Lowest level of a quantum-well structure with 100 meV barriers

In this cross-section the outer rectangles reach to infinity. The inner columns are 6, 5 and 3 nm wide, and the inner rows, from the top, 8 and 5 nm high.

  1    2    3   [4]   5
  6    7   [8]  [9]  10
 11  [12] [13]  14   15
 16  [17]  18   19   20

Brackets mark the well material, with V = 0 and effective mass m = 0.06. Elsewhere V = 100 meV and m = 0.067. Bound the lowest level E of −∇·c∇ + V in the plane, where c = (38.1/m) meV·nm², and its binding energy below the continuum of the quantum wells. Then bound the probabilities of some well-occupied rectangles.

Bounds, including those on the binding energy and probabilities, are rounded outwards (lower ones down, upper ones up). Gaps, binding energies and the probabilities' ranges come from the printed bounds.

In meV and nm, c = 635.0 in the well and 568.7 outside. Motion along any one column or row costs at least that line's one-dimensional lowest level ε.

line | well widths | ε ≥
column 1, 6, 11, 16 | no well | 100
column 2, 7, 12, 17 | unbounded | 0
column 3, 8, 13, 18 | 13 nm | 18.3
column 4, 9, 14, 19 | unbounded | 0
column 5, 10, 15, 20 | no well | 100
row 1, 2, 3, 4, 5 | 3 nm | 73.9
row 6, 7, 8, 9, 10 | 8 nm | 33.8
row 11, 12, 13, 14, 15 | 11 nm | 23
row 16, 17, 18, 19, 20 | 6 nm | 45.4

The outermost lines put the continuum's edge between 45.4938 and 45.4939. With ε as the potential along the other axis, and the smaller c throughout, the adiabatic bound is E ≥ 23.5 by columns and 38.8 by rows. Hard walls around a 6 nm strip give E ≤ 635.0×π²/36 ≤ 174.1, too high to show binding.

Hersch's method gives each shared border its own number p, and adds p∫ψ² over that border to the energy on one side and −p∫ψ² on the other, which changes nothing in total. Each rectangle then separates into intervals with these Robin coefficients at their ends (c∂ψ/∂n + pψ = 0), and E is at least the lowest rectangle's level. The table gives each interval's two coefficients and its ground state, with rounded constants and coordinates measured within the rectangle, and adds up the exact levels, each rounded down.

rectangle | x ends: ground state | y ends: ground state | level ≥
1 | (open, −135): exp(0.237x) | (−120, open): exp(−0.211y) | 100 − 32.1 − 25.4 = 42.5
2 | (135, −130): sinh(0.228x + 2.0) | (−125, open): exp(−0.220y) | 100 − 29.6 − 27.5 = 42.9
3 | (130, −75): sinh(0.0966x + 0.45) | (−170, open): exp(−0.299y) | 100 − 5.4 − 50.9 = 43.7
4 | (75, 160): cos(0.331x − 0.34) | (−130, open): exp(−0.205y) | 69.6 − 26.7 = 42.9
5 | (−160, open): exp(−0.281x) | (−80, open): exp(−0.141y) | 100 − 45.1 − 11.3 = 43.6
6 | (open, −135): exp(0.237x) | (−120, 120): exp(−0.211y) | 100 − 32.1 − 25.4 = 42.5
7 | (135, −130): sinh(0.228x + 2.0) | (−125, 125): exp(−0.220y) | 100 − 29.6 − 27.5 = 42.9
8 | (130, 60): cos(0.226x − 0.74) | (−10, 170): sin(0.126(8−y) + 0.44) | 32.5 + 10.0 = 42.5
9 | (−60, 200): sin(0.189(3−x) + 0.54) | (70, 130): cos(0.177y − 0.56) | 22.6 + 19.8 = 42.4
10 | (−200, open): exp(−0.352x) | (70, 80): cos(0.167y − 0.64) | 100 − 70.4 + 15.8 = 45.4
11 | (open, −210): exp(0.369x) | (15, 120): cos(0.193y − 0.14) | 100 − 77.6 + 21.2 = 43.6
12 | (210, −10): sin(0.168x + 0.47) | (25, 125): cos(0.197y − 0.20) | 17.9 + 24.5 = 42.4
13 | (10, 170): cos(0.201x − 0.078) | (90, 10): cos(0.163y − 0.72) | 25.6 + 16.8 = 42.4
14 | (−170, 170): exp(−0.299x) | (110, −70): sinh(0.0935y + 0.53) | 100 − 50.9 − 5.0 = 44.1
15 | (−170, open): exp(−0.299x) | (90, −70): sinh(0.108y + 0.84) | 100 − 50.9 − 6.7 = 42.4
16 | (open, −180): exp(0.317x) | (open, −15): exp(0.0264y) | 100 − 57.0 − 0.4 = 42.6
17 | (180, 155): cos(0.262x − 0.82) | (open, −25): exp(0.0394y) | 43.6 − 1.0 = 42.6
18 | (−155, 145): cosh(0.274(5−x) + 1.7) | (open, −90): exp(0.158y) | 100 − 42.7 − 14.3 = 43.0
19 | (−145, 155): sinh(0.250(3−x) + 1.6) | (open, −110): exp(0.193y) | 100 − 35.6 − 21.3 = 43.1
20 | (−155, open): exp(−0.273x) | (open, −90): exp(0.158y) | 100 − 42.3 − 14.3 = 43.4

Hence E ≥ 42.4, set by rectangles 9, 12, 13 and 15. Subdividing tightens this. Each row below uses the optimal p on its grid for the lower bound, and Rayleigh–Ritz with piecewise biquadratic functions for the upper one. Those end in exponential tails.

parts per inner side | per open side | numbers p | lower | upper | gap/binding | time
1 | 1 | 31 | 42.74 | 45.47 | 205% | 7 ms
2 | 2 | 142 | 43.75 | 44.43 | 51% | 20 ms
4 | 4 | 604 | 44.07 | 44.18 | 8.3% | 50 ms
8 | 8 | 2488 | 44.139 | 44.163 | 1.8% | 0.2 s
16 | 17 | 10676 | 44.1560 | 44.1618 | 0.44% | 1.5 s

It binds by 1.3320 to 1.3379 meV (the table divides by the first), where the adiabatic bound allows 6.7 and the certificate 3.1.

Add a potential ±v where the ground state has probability P. As a trial state it gives E(±v) ≤ E ± vP, so with E ≤ 44.1618, Hersch's lower bounds on E(+v) and E(−v) confine P.

place | v | E(+v) ≥ | E(−v) ≥ | proved range of P | best trial state
17 | 1 | 44.4704 | 43.7679 | 30.8% to 39.4% | 35.2%
12 | 2 | 44.3904 | 43.8707 | 11.4% to 14.6% | 12.9%
8 | 2 | 44.3815 | 43.8655 | 10.9% to 14.9% | 12.8%
13 | 2 | 44.3573 | 43.9061 | 9.7% to 12.8% | 11.2%
the barrier | 2 | 44.5830 | 43.6880 | 21.0% to 23.7% | 22.4%